Energy bounds for the spin-½ Ising–Heisenberg chain with period-doubling bonds

An infinite chain has spins Sₙ of length ½ (ħ = 1). A bond of type A adds SᶻₙSᶻₙ₊₁ to H, and one of type B adds 0.5 Sₙ·Sₙ₊₁. The letters are those of the infinite word that A → AB, B → AA generates. Bound the ground-state energy per site, e.

Bounds are rounded outwards (lower ones down, upper ones up). Gaps come from the printed bounds.

The word begins ABAAABABABAAABAAABAAABAB. The letter counts transform by [[1, 2], [1, 0]], with leading eigenvalue 2, so A and B have frequencies 2/3 and 1/3. Counting longer words in the substituted ones gives theirs likewise. Share each term equally among the windows of three spins that hold it. H is the sum of the windows' operators, so e is at least the mean of their lowest levels.

bonds | frequency | operator | lowest level
AA | 1/3 | 0.5 Sᶻ₁Sᶻ₂ + 0.5 Sᶻ₂Sᶻ₃ | −0.25
AB | 1/3 | 0.5 Sᶻ₁Sᶻ₂ + 0.25 S₂·S₃ | −(1 + 2√2)/16 ≈ −0.2393
BA | 1/3 | 0.25 S₁·S₂ + 0.5 Sᶻ₂Sᶻ₃ | −(1 + 2√2)/16 ≈ −0.2393

So e ≥ −0.2429.

On four spins equal shares give −0.2436. Shares may depend on the word, if they still add up along the chain. These optimized and rounded ones do better:

bonds | frequency | operator | lowest level
AAA | 1/6 | Sᶻ₂Sᶻ₃ | −0.25
AAB | 1/6 | Sᶻ₂Sᶻ₃ + 0.25 S₃·S₄ | −(1 + 2√5)/16 ≈ −0.3420
ABA | 1/3 | 0 | 0
BAA | 1/6 | 0.25 S₁·S₂ + Sᶻ₂Sᶻ₃ | −(1 + 2√5)/16 ≈ −0.3420
BAB | 1/6 | 0.25 S₁·S₂ + Sᶻ₂Sᶻ₃ + 0.25 S₃·S₄ | −(1 + 2√2)/8 ≈ −0.4786

So e ≥ −0.2355.

On five spins equal shares give −0.2372. These optimized and rounded ones do better:

bonds | frequency | operator | lowest level
AAAB | 1/6 | 0.25 Sᶻ₂Sᶻ₃ + 0.5 Sᶻ₃Sᶻ₄ + 0.15 S₄·S₅ | −(4 + √34)/40 ≈ −0.24577
AABA | 1/6 | 0.25 Sᶻ₁Sᶻ₂ + 0.35 Sᶻ₂Sᶻ₃ + 0.1 S₃·S₄ + 0.15 Sᶻ₄Sᶻ₅ | −(7 + 2√29)/80 ≈ −0.22213
ABAA | 1/6 | 0.15 Sᶻ₁Sᶻ₂ + 0.1 S₂·S₃ + 0.35 Sᶻ₃Sᶻ₄ + 0.25 Sᶻ₄Sᶻ₅ | −(7 + 2√29)/80 ≈ −0.22213
ABAB | 1/6 | 0.15 Sᶻ₁Sᶻ₂ + 0.15 S₂·S₃ + 0.35 Sᶻ₃Sᶻ₄ + 0.1 S₄·S₅ | −0.22934
BAAA | 1/6 | 0.15 S₁·S₂ + 0.5 Sᶻ₂Sᶻ₃ + 0.25 Sᶻ₃Sᶻ₄ | −(4 + √34)/40 ≈ −0.24577
BABA | 1/6 | 0.1 S₁·S₂ + 0.35 Sᶻ₂Sᶻ₃ + 0.15 S₃·S₄ + 0.15 Sᶻ₄Sᶻ₅ | −0.22934

So e ≥ −0.2325.

From above, cut the chain into blocks in symmetrized ground states, so that cut bonds average to zero. For example, open blocks have ground energies −0.250 for A, −0.375 for B, −0.750 for AAA, −0.729 for AAB, −0.684 for ABA and −0.809 for BAB. Optimized cuts give e ≤ −0.166 for blocks of up to 2 spins, −0.188 for 4, −0.200 for 6, −0.207 for 8, −0.211 for 10, −0.214 for 12 and −0.216 for 14. With up to six, the main blocks are BAAAB (28% of the spins), AABAA (25%) and BABAB (19%). After 10 substitutions A and B become blocks of 1024 and 1024 spins that tile the chain with the frequencies of A and B. On them, matrix-product states of bond dimension 16 have energies of at most −234.32 and −234.32, so the mean energy over the mean length gives e ≤ −0.2288.

In the optimized lower bounds below, each window may pass to the next any operator on their common spins, which can beat the shares printed above. A gap is the distance to −0.2288, as a fraction of |e| ≈ 0.2288.

spins | words | equal shares | gap | optimized | gap | time
3 | 3 | −0.2429 | 6.2% | −0.2429 | 6.2% | 0.1 s
4 | 5 | −0.2436 | 6.5% | −0.2355 | 2.9% | 0.3 s
5 | 6 | −0.2372 | 3.7% | −0.2321 | 1.4% | 0.5 s
6 | 8 | −0.2366 | 3.4% | −0.2306 | 0.79% | 1 s
7 | 10 | −0.2347 | 2.6% | −0.2300 | 0.52% | 10 s

Hence −0.2300 ≤ e ≤ −0.2288. The lower bound comes from the optimized windows of seven spins in this table, by a separate certificate that is not printed.